Lowest energy at 4 flux quanta per cell in a hexagonal lattice with plane group p3m1

A spinless charge in the infinite plane has H = (−i∇ − A)² + V, with

V = −0.05 C₁ − 0.05 C₂
C₁ = cos x + cos y + cos(x − y)
C₂ = sin x − sin y − sin(x − y)

The coordinates are the phases bᵢ·r of the cell's reciprocal basis, so ∇² = ∂x² + ∂x∂y + ∂y², with energies in units of ħ²b₁²/2m. Reciprocal vectors G = (h, j) have integer entries, and |G|² = h² + hj + j². Lengths are in units of 1/b₁. The field B = curl A is uniform, and B times the cell's area is 2π × 4. Bound the bottom E₀ of the spectrum.

Bounds are rounded outwards (lower ones down, upper ones up) unless marked ≈, and the factors exp(−X/2) and √(1 − exp(−X)) below are rounded up. Percentages come from the printed numbers.

The cell's area is 4π²/√0.75, so B ≈ 0.551328895, and without V the Landau levels are (2n + 1)B. Term by term V ≥ −(0.05×3 + 0.05×3) = −0.3, and subdividing the cell proves V ≥ v = −0.151. Hence E₀ ≥ B + v ≥ 0.4003. By the diamagnetic inequality, E₀ is also at least its value with no field, which plane waves put above −0.0072. To mix the two, let K = (−i∇ − A)² ≥ B and write H = 0.9K + (0.1K + V). The bracket is at least the bottom of −0.1∇² + V, which plane waves put above −0.0484. So E₀ ≥ 0.9B − 0.0484 ≥ 0.4477, better than either.

Let P project on the lowest Landau level. It turns a wave exp(iG·r) into exp(−X/2) times a unitary, with X = |G|²/2B. These are the waves of V and V²:

wave | G² | sum of coefficients' sizes ≤ | X | exp(−X/2) ≤
C₁ | 1 | 3 | 0.907 | 0.636
C₂ | 1 | 3 | 0.907 | 0.636
C₃ = cos(2x − y) + cos(x − 2y) + cos(x + y) | 3 | 3 | 2.72 | 0.257
C₅ = sin 2x − sin 2y − sin(2x − 2y) | 4 | 3 | 3.628 | 0.164

So ‖PVP‖ ≤ 0.15×0.636 + 0.15×0.636 = 0.1908. Each wave leaks out of the level with amplitude √(1 − exp(−X)), so the squared coupling to higher levels is at most (0.15×0.773 + 0.15×0.773)² ≤ 0.0538. It's also at most ‖PV²P‖, and
V² = 0.0075 − 0.005 C₂ + 0.005 C₃ + 0.0025 C₅
makes that at most 0.0075 + 0.015×0.636 + 0.015×0.257 + 0.0075×0.164 ≤ 0.0222. The two blocks of H are at least B − 0.1908 ≥ 0.36052 and 3B + v ≥ 1.50298. The 2×2 matrix with that diagonal and squared coupling 0.0222 gives E₀ ≥ 0.3414, which is no improvement. From above, the level's Gaussian state damps each wave by exp(−X). Centred at (0, 0)π, where C₁ ≈ 3.00 and C₂ ≈ 0, it gives E₀ ≤ 0.4908.

The unitaries for (1, 0) and (0, 1) commute up to exp(±2πi × 1/4), so they reduce to 4×4 clock and shift matrices, times phases exp(iθ₁) and exp(iθ₂). Now let P keep N levels. At each θ, Ritz's method gives an upper bound. Any E < (2N + 1)B + v is a lower one if no eigenvalue falls below it on subtracting [PV²P − (PVP)²]/[(2N + 1)B + v − E] (Schur). The best state's energy is stationary in θ, so a grid of half-spacing δ misses it by at most ½Σ|V(G)|(|h| + |j|)²δ² ≈ 0.212δ², an allowance that the lower bounds include.

N | (2N + 1)B + v | E₀ ≥ | E₀ ≤ | width/(B − E₀) | allowance for θ | time
1 | 1.50 | 0.4807 | 0.4840 | 4.8% | 4.5×10⁻⁵ | 0.3 s
2 | 2.61 | 0.48177 | 0.48243 | 0.95% | 5.0×10⁻⁶ | 0.5 s
4 | 4.81 | 0.481922 | 0.481963 | 0.059% | 5.0×10⁻⁶ | 0.6 s
8 | 9.22 | 0.4819241 | 0.4819292 | 0.0073% | 5.0×10⁻⁶ | 1.0 s

So 0.4819241 ≤ E₀ ≤ 0.4819292, and the lattice lowers the energy by between 0.0693996 and 0.0694048. The lowest level's upper bound alone finds 97% of the proved 0.0693996. At other fields:

flux quanta | B | E₀ | B − E₀
0 | 0 | [−0.0072, −0.0071] | [0.0071, 0.0072]
2 | 0.27566 | [0.2255, 0.2258] | [0.0498, 0.0502]
4 | 0.551328895 | [0.4819241, 0.4819292] | [0.0693996, 0.0694048]
8 | 1.10266 | [1.0049, 1.0051] | [0.0975, 0.0978]